Bounds on ground-state correlations in the attractive Hubbard model on the plaquette ladder at n = 1

Spin-½ electrons move on an infinite one-dimensional lattice with sites A, B, C and D in each cell. Each cell's bonds, with the far end's cell offset in brackets, are of three types:
  α (in plaquettes): A–B, C–D, with t = 1
  β (in plaquettes): A–C, B–D, with t = 1
  γ (between plaquettes): B–A(1), D–C(1), with t = 0.3
Each site has three bonds.

  H = −Σ_bonds t T_ij + Σ_sites (U/2) q_i²,

with T_ij = Σ_σ (c†_iσ c_jσ + h.c.) and q_i = n_i − 1. Here U = −2. There is n = 1 electron per site, and e is the ground-state energy per site. What can be proved about ⟨q(A0)²⟩ and ⟨S(B0)·S(A1)⟩, with S_i the spin at i, and about other local means, in any ground state averaged over the translations and point symmetries of H? Sites are named by position, so B1 is site B of cell 1.

Bounds and proved ranges are rounded outwards (lower ends down, upper ends up). Percentages and ratios come from the printed numbers.

Averaging also over spin rotations and the particle–hole symmetry changes none of the means bounded here. The state's expectation values (moments) have the given density, and obey four more kinds of constraint. Minimizing and maximizing a mean over all symmetric moments that do so is a semidefinite program, whose dual certifies the range.

Positivity: ⟨O†O⟩ ≥ 0 for every O on one bond, and for all linear combinations of the following. Operators are taken from windows: those of radius 0 to 4, counted in bonds, around the sites B0 A1 hold 2, 6, 10, 14 and 18 sites. The largest supplies c_i; b_i. That of radius 1 supplies S_i; {n_i, n_i²}; c_i c_i; c†_i c_j; c_i c_j; q_i c_j; S_i c_j; c†_i c_j c_j; S_i S_j; S_i c_l; q_i c_l; S_i b_j. Here a pair i, j is a bond; l is two bonds from i; b_iσ = (2n_i,−σ − 1)c_iσ. Adjoints and all spin components are included. Positivity is also imposed for all O on the sites A0 B0 C0, B0 D0 A1 and A0 B0 A1. These involve 813 moments and give e ≥ −1.7552.

Energy: a ground state lies below every trial state. Uncorrelated sites, filled at random so as to minimize just the on-site terms, have energy −1. A Hartree–Fock state (densities that differ by up to 1.25 on equivalent sites) gives e ≤ −1.6933. Matrix-product states of bond dimension 16, 40 and 100 give e ≤ −1.7214, −1.7281 and −1.7293. So the moments' energy is held below −1.7293.

Stationarity: ⟨[H, O]⟩ = 0 for every number-conserving O. A search among O of low degree gave 22 independent equations with no new moments, raising the bound to −1.7528. Examples follow. We write P_ij = c†_i↑ c†_i↓ c_j↓ c_j↑ + h.c., X_ij = Σ_σ (c†_iσ c_jσ + h.c.)(n_i,−σ − ½), Y_ij = Σ_σ (c†_iσ c_jσ + h.c.)(n_i,−σ − n_j,−σ)², S_ij = ½ c†_i σ c_j + h.c. (σ being the Pauli matrices) and R_kij = c†_k↑ c†_k↓ (c_i↓ c_j↑ + c_j↓ c_i↑) + h.c.
O = Σ_σ (n_i,−σ − ½) c†_iσ c_jσ − h.c., with i = B0, j = A0, gives after merging equivalent terms
  −1 + 2⟨q(A0)²⟩ − ⟨q(A0) q(B0)⟩ + 4⟨S(A0)·S(B0)⟩ + 2⟨P(A0,B0)⟩ − ⟨Y(A0,B0)⟩ + ⟨X(A0,D0)⟩ + 0.3⟨X(A0,A1)⟩ − 0.5⟨q(B0) T(A0,D0)⟩ + 2⟨S(B0)·S(A0,D0)⟩ + ⟨R(B0,A0,D0)⟩ − 0.15⟨q(B0) T(A0,A1)⟩ + 0.6⟨S(B0)·S(A0,A1)⟩ + 0.3⟨R(B0,A0,A1)⟩ = 0.
From the best trial state's unrounded means these terms are about −1.00, 1.49, 0.42, −0.31, 0.84, −0.89, −0.17, 0.00004, −0.04, −0.29, −0.07, 0.02, −0.03 and 0.03, which cancel to two decimals. Without stationarity, the moments found at the lowest and highest ⟨q(A0)²⟩ make it −0.36 and 0.66.
O = Σ_σ (n_i,−σ − ½) c†_iσ c_jσ − h.c., with i = C1, j = A1, gives after merging equivalent terms
  −1 + 2⟨q(A1)²⟩ − ⟨q(A1) q(C1)⟩ + 4⟨S(A1)·S(C1)⟩ + 2⟨P(A1,C1)⟩ − ⟨Y(A1,C1)⟩ + ⟨X(A1,D1)⟩ + 0.3⟨X(B0,C1)⟩ − 0.5⟨q(C1) T(A1,D1)⟩ + 2⟨S(C1)·S(A1,D1)⟩ + ⟨R(C1,A1,D1)⟩ − 0.15⟨q(C1) T(D0,A1)⟩ + 0.6⟨S(C1)·S(D0,A1)⟩ + 0.3⟨R(C1,D0,A1)⟩ = 0.
From the best trial state's unrounded means these terms are about −1.00000, 1.49008, 0.38159, −0.26024, 0.76320, −0.79998, −0.16675, −0.00791, −0.03578, −0.28860, −0.07155, 0.00931, −0.03188 and 0.01861, with sum 0.00010. Without stationarity, the moments found at the lowest and highest ⟨q(A0)²⟩ make it −0.32 and 0.61.
O = Σ_σ (n_i,−σ − ½) c†_iσ c_jσ − h.c., with i = A1, j = B0, gives after merging equivalent terms
  −0.3 + 0.6⟨q(A0)²⟩ + ⟨X(A1,A0)⟩ − 0.3⟨q(B0) q(A1)⟩ + 1.2⟨S(B0)·S(A1)⟩ + 0.6⟨P(B0,A1)⟩ − ⟨Y(B0,A1)⟩ + ⟨X(B0,C1)⟩ − 0.5⟨q(A1) T(B0,B1)⟩ + 2⟨S(A1)·S(B0,B1)⟩ + ⟨R(A1,B0,B1)⟩ − 0.5⟨q(A1) T(B0,C1)⟩ + 2⟨S(A1)·S(B0,C1)⟩ + ⟨R(A1,B0,C1)⟩ = 0.
From the best trial state's unrounded means these terms are about −0.30, 0.45, −0.01, 0.04, −0.01, 0.08, −0.25, −0.03, 0.06, −0.12, 0.11, 0.03, −0.11 and 0.06, which cancel to two decimals. Without stationarity, the moments found at the lowest and highest ⟨q(A0)²⟩ make it −0.22 and 0.23.

Stability: the state is a ground state of H − μN for some chemical potential μ, so ⟨O†[H − μN, O]⟩ ≥ 0. This is imposed for linear combinations of one-site operators from the window of radius 1. Particle–hole symmetry allows μ = 0, so they may add or remove particles. For Hermitian O it is the sum rule ⟨[O, [H, O]]⟩ ≥ 0:
  O = q(A1) gives ⟨T(A1,B1)⟩ + ⟨T(A1,C1)⟩ + 0.3⟨T(B0,A1)⟩ ≥ 0.

The table has the proved ranges as constraints are added, and then as some are weakened again.
constraints | ⟨q(A0)²⟩ | ⟨S(B0)·S(A1)⟩ | seconds
single bonds and energy | 0.138 to 0.973 | −0.646 to 0.205 | <0.1
positivity and energy | 0.650 to 0.823 | −0.084 to 0.022 | 3
+ stationarity | 0.664 to 0.776 | −0.064 to 0.009 | 3
+ stability | 0.664 to 0.776 | −0.064 to 0.009 | 3
all four, with the mean-field ceiling −1.6933 | 0.608 to 0.792 | −0.096 to 0.025 | 3
no energy ceiling | 0.554 to 0.872 | −0.134 to 0.054 | 3
no energy ceiling and no stability | 0.000 to 1.000 | −0.647 to 0.250 | 2
For ⟨q(A0)²⟩, stationarity narrows the range by 35%. With no ceiling it is 2.8 times as wide, and there stability cuts 68% of the range. For ⟨S(B0)·S(A1)⟩, stationarity narrows the range by 31%. With no ceiling it is 2.6 times as wide, and there stability cuts 79% of the range.

With all constraints, the proved ranges are these, beside uncertified values.
mean | bonds apart | proved range | best trial state | mean field
⟨q(A0)²⟩ | 0 | 0.664 to 0.776 | 0.745 | 0.694
⟨T(A0,B0)⟩ | 1 | 0.573 to 1.366 | 0.978 | 0.967
⟨T(B0,A1)⟩ | 1 | 0.188 to 0.795 | 0.360 | 0.371
⟨T(B0,D0)⟩ | 1 | 0.471 to 1.284 | 0.882 | 0.921
⟨S(B0)·S(A1)⟩ | 1 | −0.064 to 0.009 | −0.011 | −0.013
⟨S(A0)·S(B0)⟩ | 1 | −0.131 to −0.032 | −0.077 | −0.088
⟨S(B0)·S(D0)⟩ | 1 | −0.117 to −0.020 | −0.065 | −0.080
⟨S(B0)·S(C1)⟩ | 2 | −0.049 to 0.032 | −0.002 | −0.001
⟨S(A0)·S(A1)⟩ | 2 | −0.051 to 0.034 | −0.001 | −0.00005
⟨q(A0) q(B0)⟩ | 1 | −0.648 to 0.089 | −0.419 | −0.505
⟨q(B0) q(D0)⟩ | 1 | −0.631 to 0.103 | −0.382 | −0.494
⟨q(B0) q(A1)⟩ | 1 | −0.483 to 0.412 | −0.127 | −0.405
⟨q(B0) q(C1)⟩ | 2 | −0.457 to 0.483 | 0.089 | 0.386
⟨q(A0) q(D0)⟩ | 2 | −0.128 to 0.402 | 0.166 | 0.337
⟨P(A0,B0)⟩ | 1 | −0.075 to 0.626 | 0.419 | 0.117
⟨P(B0,A1)⟩ | 1 | −0.391 to 0.502 | 0.127 | 0.017

The sign of the spin correlation is antiferromagnetic for ⟨S(A0)·S(B0)⟩ and ⟨S(B0)·S(D0)⟩, and left open for ⟨S(B0)·S(A1)⟩, ⟨S(B0)·S(C1)⟩ and ⟨S(A0)·S(A1)⟩. The ranges exclude none of the mean-field values. The energy itself is known to 3.2% of the 0.7293 gained over the uncorrelated sites: −1.7528 ≤ e ≤ −1.7293.